Testing a bound from the variance for a quartic single well

(a) A particle on the line has H = −d²/dx² + V with V = x⁴/4 − x (ħ²/2m = 1). E₀ is its lowest energy. The state ψ = φ = e^(−(x − 1/2)²/2) has mean energy η and variance σ². Let C = η − σ. Prove or refute the claim E₀ ≥ C.
(b) A particle on the line has H = −d²/dx² + V with V = x⁴/4 − 4x (ħ²/2m = 1). The state ψ = φ = e^(−(x − 3/2)²) has mean energy η and variance σ². The rest is as in (a).
(c) A particle on the line has H = −d²/dx² + V with V = x⁴/4 − 9x (ħ²/2m = 1). The state ψ = φ = e^(−5(x − 2)²/4) has mean energy η and variance σ². The rest is as in (a).

Bounds are rounded outwards (lower ones down, upper ones up), and in the proof C is rounded towards E₀. Gaps and percentages come from the rounded numbers as printed.

(a) For ψ = φ = e^(−(x − 1/2)²/2), Hψ = (x⁴/4 − x² + 3/4)φ. Averaging over the normalized φ², x is Gaussian with mean 1/2 and variance 1/2, so ⟨x²⟩ = 3/4, ⟨x⁴⟩ = 25/16, ⟨x⁶⟩ = 331/64 and ⟨x⁸⟩ = 5937/256. Then
  (ψ, Hψ) = ⟨x⁴/4 − x² + 3/4⟩ = 25/64 − 3/4 + 3/4 = 25/64
  ‖Hψ‖² = ⟨x⁸/16 − x⁶/2 + 11x⁴/8 − 3x²/2 + 9/16⟩ = 5937/4096 − 331/128 + 275/128 − 9/8 + 9/16 = 1841/4096
so η = 25/64 and σ² = 1841/4096 − (25/64)² = 19/64. So C = 25/64 − √(19/64) = 25/64 − √19/8 < −0.154. Some point of the spectrum lies within σ of η, but it need not be the lowest.

For real W(x), integrating ‖ψ′ + Wψ‖² by parts gives H = A†A + U, with A = d/dx + W and U = V + W′ − W². As A†A ≥ 0, E₀ ≥ inf U, and a number lies under U if the difference can be written with no negative term. With W = ax², U = (1/4 − a²)x⁴ + (2a − 1)x, and inf U is largest near a = 0.500. For W = x²/2,
  W′ = x and W² = x⁴/4
  U = 0
so E₀ ≥ 0. That exceeds C, so the claim is true here. From above, E₀ ≤ η.

So 0.000 ≤ E₀ ≤ 0.391, a gap of 36% of the zero-point energy (1.10). Numerically (uncertified) E₀ ≈ 0.3541. On the same scale the lower bound misses it by 32%, and the upper by 3.4%. C ≈ −0.1542 lies below the numerical E₀ by 46% of that scale. The next level is near 2.34, against η ≈ 0.391.

(b) For ψ = φ = e^(−(x − 3/2)²), (H + 3)ψ = (x⁴/4 − 4x² + 8x − 4)φ. Averaging over the normalized φ², x is Gaussian with mean 3/2 and variance 1/4, so ⟨x⟩ = 3/2, ⟨x²⟩ = 5/2, ⟨x³⟩ = 9/2, ⟨x⁴⟩ = 69/8, ⟨x⁵⟩ = 279/16, ⟨x⁶⟩ = 591/16 and ⟨x⁸⟩ = 11967/64. Then
  (ψ, (H + 3)ψ) = ⟨x⁴/4 − 4x² + 8x − 4⟩ = 69/32 − 10 + 12 − 4 = 5/32
  ‖(H + 3)ψ‖² = ⟨x⁸/16 − 2x⁶ + 4x⁵ + 14x⁴ − 64x³ + 96x² − 64x + 16⟩ = 11967/1024 − 591/8 + 279/4 + 483/4 − 288 + 240 − 96 + 16 = 319/1024
so η = −3 + 5/32 = −91/32 and σ² = 319/1024 − (5/32)² = 147/512. So C = −91/32 − √(147/512) = −91/32 − 7√6/32 < −3.37.

With W = bx² + a, U = (1/4 − b²)x⁴ − 2abx² + (2b − 4)x − a², and inf U is largest near a = −1.04 and b = 0.500. For W = x²/2 − 1,
  W′ = x and W² = x⁴/4 − x² + 1
  U = x² − 3x − 1
  U + 13/4 = x² − 3x + 9/4 = (x − 3/2)² ≥ 0
so E₀ ≥ −13/4 = −3.25. That exceeds C, so the claim is true here. From above, E₀ ≤ η.

So −3.25 ≤ E₀ ≤ −2.84, a gap of 22% of the zero-point energy (1.87). Numerically (uncertified) E₀ ≈ −2.888. On the same scale the lower bound misses it by 19%, and the upper by 2.6%. C ≈ −3.380 lies below the numerical E₀ by 26% of that scale. The next level is near 0.541, against η ≈ −2.84.

(c) For ψ = φ = e^(−5(x − 2)²/4), (H + 12)ψ = (x⁴/4 − 25x²/4 + 16x − 21/2)φ. Averaging over the normalized φ², x is Gaussian with mean 2 and variance 1/5, so ⟨x⟩ = 2, ⟨x²⟩ = 21/5, ⟨x³⟩ = 46/5, ⟨x⁴⟩ = 523/25, ⟨x⁵⟩ = 246/5, ⟨x⁶⟩ = 2983/25 and ⟨x⁸⟩ = 95301/125. Then
  (ψ, (H + 12)ψ) = ⟨x⁴/4 − 25x²/4 + 16x − 21/2⟩ = 523/100 − 105/4 + 32 − 21/2 = 12/25
  ‖(H + 12)ψ‖² = ⟨x⁸/16 − 25x⁶/8 + 8x⁵ + 541x⁴/16 − 200x³ + 1549x²/4 − 336x + 441/4⟩ = 95301/2000 − 2983/8 + 1968/5 + 282943/400 − 1840 + 32529/20 − 672 + 441/4 = 433/1000
so η = −12 + 12/25 = −288/25 and σ² = 433/1000 − (12/25)² = 1013/5000. So C = −288/25 − √(1013/5000) < −11.970.

With W = kx² + bx + a, U = (1/4 − k²)x⁴ − 2bkx³ − (2ak + b²)x² + (−2ab + 2k − 9)x + b − a², and inf U is largest near a = −3.35, b = 0.844 and k = 0.405. For W = 2x²/5 + 21x/25 − 83/25,
  W′ = 4x/5 + 21/25 and W² = 4x⁴/25 + 84x³/125 − 1219x²/625 − 3486x/625 + 6889/625
  U = 9x⁴/100 − 84x³/125 + 1219x²/625 − 1639x/625 − 6364/625
  U + 185/16 = (x − 2)²[(9/100)(x − 26/15)² + 41/625] + (4/625)(x − 19/8)² ≥ 0
so E₀ ≥ −185/16 > −11.563. That exceeds C, so the claim is true here. From above, E₀ ≤ η.

So −11.563 ≤ E₀ ≤ −11.520, a gap of 1.7% of the zero-point energy (2.51). Numerically (uncertified) E₀ ≈ −11.5346. On the same scale the lower bound misses it by 1.1%, and the upper by 0.58%. C ≈ −11.9701 lies below the numerical E₀ by 17% of that scale. The next level is near −6.71, against η ≈ −11.5.